Lowest energy at 6 flux quanta per cell in a rectangular lattice with plane group p2mg

A spinless charge in the infinite plane has H = (−i∇ − A)² + V, with

V = −0.1 C₁ + 0.2 C₂
C₁ = sin x sin y
C₂ = sin x sin 2y

The coordinates are the phases bᵢ·r of the cell's reciprocal basis, so ∇² = ∂x² + 0.5∂y², with energies in units of ħ²b₁²/2m. Reciprocal vectors G = (h, j) have integer entries, and |G|² = h² + 0.5j². Lengths are in units of 1/b₁. The field B = curl A is uniform, and B times the cell's area is 2π × 6. Bound the bottom E₀ of the spectrum.

Bounds are rounded outwards (lower ones down, upper ones up) unless marked ≈, and the factors exp(−X/2) and √(1 − exp(−X)) below are rounded up. Percentages come from the printed numbers.

The cell's area is 4π²/√0.5, so B ≈ 0.6752372, and without V the Landau levels are (2n + 1)B. Term by term V ≥ −(0.1×1 + 0.2×1) = −0.3, and subdividing the cell proves V ≥ v = −0.274. Hence E₀ ≥ B + v ≥ 0.4012. By the diamagnetic inequality, E₀ is also at least its value with no field, which plane waves put above −0.0051. To mix the two, let K = (−i∇ − A)² ≥ B and write H = 0.9K + (0.1K + V). The bracket is at least the bottom of −0.1∇² + V, which plane waves put above −0.0606. So E₀ ≥ 0.9B − 0.0606 ≥ 0.5471, better than either.

Let P project on the lowest Landau level. It turns a wave exp(iG·r) into exp(−X/2) times a unitary, with X = |G|²/2B. These are the waves of V and V²:

wave | G² | sum of coefficients' sizes ≤ | X | exp(−X/2) ≤
C₁ | 1.5 | 1 | 1.1107 | 0.574
C₂ | 3 | 1 | 2.221 | 0.330
C₃ = cos y | 0.5 | 1 | 0.370 | 0.832
C₄ = cos 2y | 2 | 1 | 1.481 | 0.477
C₅ = cos 2x | 4 | 1 | 2.96 | 0.228
C₆ = cos 2x cos y | 4.5 | 1 | 3.3322 | 0.189
C₇ = cos 3y | 4.5 | 1 | 3.3322 | 0.189
C₈ = cos 2x cos 2y | 6 | 1 | 4.44 | 0.109
C₉ = cos 4y | 8 | 1 | 5.92 | 0.052
C₁₀ = cos 2x cos 3y | 8.5 | 1 | 6.294 | 0.043
C₁₁ = cos 2x cos 4y | 12 | 1 | 8.89 | 0.012

So ‖PVP‖ ≤ 0.1×0.574 + 0.2×0.33 = 0.1234. Each wave leaks out of the level with amplitude √(1 − exp(−X)), so the squared coupling to higher levels is at most (0.1×0.819 + 0.2×0.945)² ≤ 0.0734. It's also at most ‖PV²P‖, and
V² = 0.0125 − 0.01 C₃ − 0.0025 C₄ − 0.0125 C₅ + 0.01 C₆ + 0.01 C₇ + 0.0025 C₈ − 0.01 C₉ − 0.01 C₁₀ + 0.01 C₁₁
makes that at most 0.0125 + 0.01×0.832 + 0.0025×0.477 + 0.0125×0.228 + 0.01×0.189 + 0.01×0.189 + 0.0025×0.109 + 0.01×0.052 + 0.01×0.043 + 0.01×0.012 ≤ 0.0300. The two blocks of H are at least B − 0.1234 ≥ 0.55183 and 3B + v ≥ 1.75171. The 2×2 matrix with that diagonal and squared coupling 0.03 gives E₀ ≥ 0.5273, which is no improvement. From above, the level's Gaussian state damps each wave by exp(−X). Centred at (1/2, 2/3)π, where C₁ ≈ 0.866 and C₂ ≈ −0.866, it gives E₀ ≤ 0.6280.

The unitaries for (1, 0) and (0, 1) commute up to exp(±2πi × 1/6), so they reduce to 6×6 clock and shift matrices, times phases exp(iθ₁) and exp(iθ₂). Now let P keep N levels. At each θ, Ritz's method gives an upper bound. Any E < (2N + 1)B + v is a lower one if no eigenvalue falls below it on subtracting [PV²P − (PVP)²]/[(2N + 1)B + v − E] (Schur). The best state's energy is stationary in θ, so a grid of half-spacing δ misses it by at most ½Σ|V(G)|(|h| + |j|)²δ² ≈ 1.10δ², an allowance that the lower bounds include.

N | (2N + 1)B + v | E₀ ≥ | E₀ ≤ | width/(B − E₀) | allowance for θ | time
1 | 1.75 | 0.5964 | 0.6076 | 15% | 0.00010 | 1.6 s
2 | 3.10 | 0.6017 | 0.6062 | 6.2% | 0.00010 | 1.3 s
4 | 5.80 | 0.60283 | 0.60334 | 0.71% | 1.1×10⁻⁵ | 2.4 s
8 | 11.21 | 0.602894 | 0.602910 | 0.022% | 1.1×10⁻⁵ | 4.2 s

So 0.602894 ≤ E₀ ≤ 0.602910, and the lattice lowers the energy by between 0.072327 and 0.072344. The table's percentages take B − E₀ as 0.072327. The lowest level's upper bound alone finds 94% of the proved 0.072327. At other fields:

flux quanta | B | E₀ | B − E₀
0 | 0 | [−0.0051, −0.0050] | [0.0050, 0.0051]
3 | 0.33762 | [0.2985, 0.2987] | [0.0389, 0.0392]
6 | 0.6752372 | [0.602894, 0.602910] | [0.072327, 0.072344]
12 | 1.35047 | [1.2314, 1.2318] | [0.1186, 0.1191]